Temple's bound for He₂H₆⁹⁺ as a piece of the square lattice

Nuclei 1–8, of charges 1, 1, 1, 2, 2, 1, 1, 1, are fixed in the xy plane at (0,0), (0,1), (1,0), (2,0), (2,1), (3,1), (4,0) and (4,1), in units of 1.2. An electron in ℝ³, at distances r₁, …, r₈ from them, has H = −½Δ − 1/r₁ − 1/r₂ − 1/r₃ − 2/r₄ − 2/r₅ − 1/r₆ − 1/r₇ − 1/r₈ in atomic units. We enclose its ground energy E from a trial function's mean ⟨H⟩ and variance σ².

Bounds are rounded outwards (lower ones down, upper ones up), and gaps come from the printed numbers. Each basis's ⟨H⟩ and Eckart's numerator are rounded up, and ρ and Eckart's denominator down.

The point group C₂h makes the sites within {1,8}, {2,7}, {3,6} and {4,5} equivalent. The distances, which the sums use unrounded, are
site | to 1 | to 2 | to 3 | to 4 | to 5 | to 6 | to 7 | to 8 | others' charge/distance, summed | ⟨H⟩ in its 1s orbital
1 | 0 | 1.2 | 1.2 | 2.4 | 2.68 | 3.79 | 4.8 | 4.95 | 3.92 | −4.05
2 | 1.2 | 0 | 1.70 | 2.68 | 2.4 | 3.6 | 4.95 | 4.8 | 3.69 | −3.93
3 | 1.2 | 1.70 | 0 | 1.2 | 1.70 | 2.68 | 3.6 | 3.79 | 5.18 | −5.01
4 | 2.4 | 2.68 | 1.2 | 0 | 1.2 | 1.70 | 2.4 | 2.68 | 4.67 | −6.59

The ground state has no node, so the group leaves it unchanged, and all trial functions below are invariant too. If ρ is at most the next level of that symmetry, then ⟨(H−E)(H−ρ)⟩ ≥ 0, so E ≥ ⟨H⟩ − σ²/(ρ − ⟨H⟩) once ⟨H⟩ < ρ. Birman–Schwinger with N Sturmian shells on each of the 8 sites and a bounded tail certifies these floors under the first three such levels:
N | lowest | second | third | time
2 | −11.1 | −8.28 | −8.05 | 30 ms
4 | −7.82 | −5.45 | −4.63 | 30 ms
6 | −7.29 | −4.94 | −4.03 | 90 ms
8 | −7.20 | −4.81 | −3.91 | 0.3 s
12 | −7.151 | −4.770 | −3.872 | 4.1 s
So take ρ = −4.77.

As a first trial function u, add up
e^(−4rᵢ²) for i = 3,6;
2e^(−0.5rᵢ²) + 10e^(−4rᵢ²) for i = 4,5.
With T = −½Δ and V = T − H, normalized u has ⟨T⟩ = 2.03, ⟨V⟩ = 8.85, ‖Tu‖² = 15.11, 2⟨Tu,Vu⟩ = 54.55 and ⟨V²⟩ = 93.51. So ⟨H⟩ is in [−6.82, −6.81] and σ² = ‖Hu‖² − ⟨H⟩² ≈ 15.11 − 54.55 + 93.51 − 46.49, from unrounded integrals, is at most 7.59, which gives E ≥ −6.82 − 7.59/2.04 ≥ −10.6.

Now give each site Gaussians with exponents 0.1×2.5ʲ, j = 0–31 for s, 1–10 for p, 1–6 for d and 2–4 for f, and keep their combinations of that symmetry; the interval integrals take 25 s. Temple uses the Ritz vector, and Lehmann's bound is Temple's maximized over the basis, which grows in j or in angular momentum, whichever gives the smaller σ². The split is the percentage of σ² within 0.06 of a site, from 0.06 to 0.6, and beyond 0.6 (uncertified).
basis | size | ⟨H⟩ | σ² ≤ | split | Temple | Lehmann | its gap/(−E)
s, j≤3 | 16 | −6.870 | 5.41 | 37/52/11 | −9.45 | −8.40 | 21%
s, j≤6 | 28 | −7.048 | 3.66 | 78/16/6 | −8.66 | −7.87 | 12%
s, j≤10 | 44 | −7.054 | 1.07 | 61/20/19 | −7.53 | −7.39 | 4.7%
s, j≤15 | 64 | −7.054 | 0.484 | 15/43/42 | −7.27 | −7.24 | 2.6%
sp, j≤15 | 144 | −7.1303 | 0.0882 | 73/14/13 | −7.168 | −7.161 | 0.43%
sp, j≤20 | 164 | −7.1303 | 0.0304 | 23/40/37 | −7.144 | −7.142 | 0.16%
spd, j≤20 | 236 | −7.13192 | 0.00820 | 80/11/9 | −7.1354 | −7.1352 | 0.046%
spd, j≤25 | 256 | −7.131921 | 0.00237 | 32/37/31 | −7.13293 | −7.13275 | 0.012%
spdf, j≤25 | 304 | −7.131968 | 0.000931 | 75/13/12 | −7.13237 | −7.13233 | 0.0051%
spdf, j≤31 | 328 | −7.1319684 | 0.000304 | 24/38/38 | −7.132098 | −7.132063 | 0.0013%
In the last row Temple's bound is 0.000304/2.36 ≈ 0.00013 under ⟨H⟩, and beats the Sturmian floor −7.151.

Raising the top exponent from 9.1×10⁶ to 8.9×10⁸ divides σ² by 3.5 and lifts Temple's bound by 0.0025, while the unrounded ⟨H⟩ moves by less than 10⁻⁹. A missing cusp costs variance in proportion to (charge × ψ)² at the site. The best ψ has |ψ| = 0.017 at {1,8}, |ψ| = 0.012 at {2,7}, |ψ| = 0.20 at {3,6} and |ψ| = 1.2 at {4,5}, which, counting every site, predicts shares of <1%, <1%, 1% and 99%; within 0.06 of the sites, the row spd, j≤20 has <1%, <1%, 1% and 99%. In the row s, j≤6, Lehmann's vector cuts Temple's error, measured from −7.1319684, 2.1-fold although only 52% of it is the wanted state; 46% is the last row's second Ritz state, at −4.76.

Leaving out some of the 328 functions moves the two unrounded bounds as follows:
left out | ⟨H⟩ rises by | Lehmann falls by
j>10 | 2.4×10⁻⁵ | 0.13
exponents up to 0.25 | 5.4×10⁻⁶ | 1.0×10⁻⁵
p | 0.0027 | 0.017
d | 0.00088 | 0.0047
f | 4.7×10⁻⁵ | 0.00043
those on {1,8} | 1.8×10⁻⁵ | 3.8×10⁻⁵
those on {2,7} | 1.4×10⁻⁵ | 3.1×10⁻⁵
those on {3,6} | 0.0027 | 0.0032
those on {4,5} | 0.25 | 0.11

The second level's floor from N = 2, −8.28, is under E itself and can't serve as ρ. With ρ = −5.45 from N = 4, Temple's last gap would be 0.00018 in place of 0.00013. Ignoring symmetry, ρ couldn't exceed the first excited level, about −5.75 (uncertified), which would widen the gap at least 1.7-fold. Lehmann's method with two levels under ρ = −3.88 gives E ≥ −7.132037. Its floor for the second level of this symmetry, with the second Ritz value, puts that level in [−4.75864, −4.75851], which is [2.37332, 2.37353] above E. By Eckart's inequality, at most (⟨H⟩ − E)/(ρ − E) ≤ 6.9×10⁻⁵/2.36 ≤ 3.0×10⁻⁵ of the last Ritz vector's squared norm lies outside the true state. Altogether −7.132037 ≤ E ≤ −7.1319684.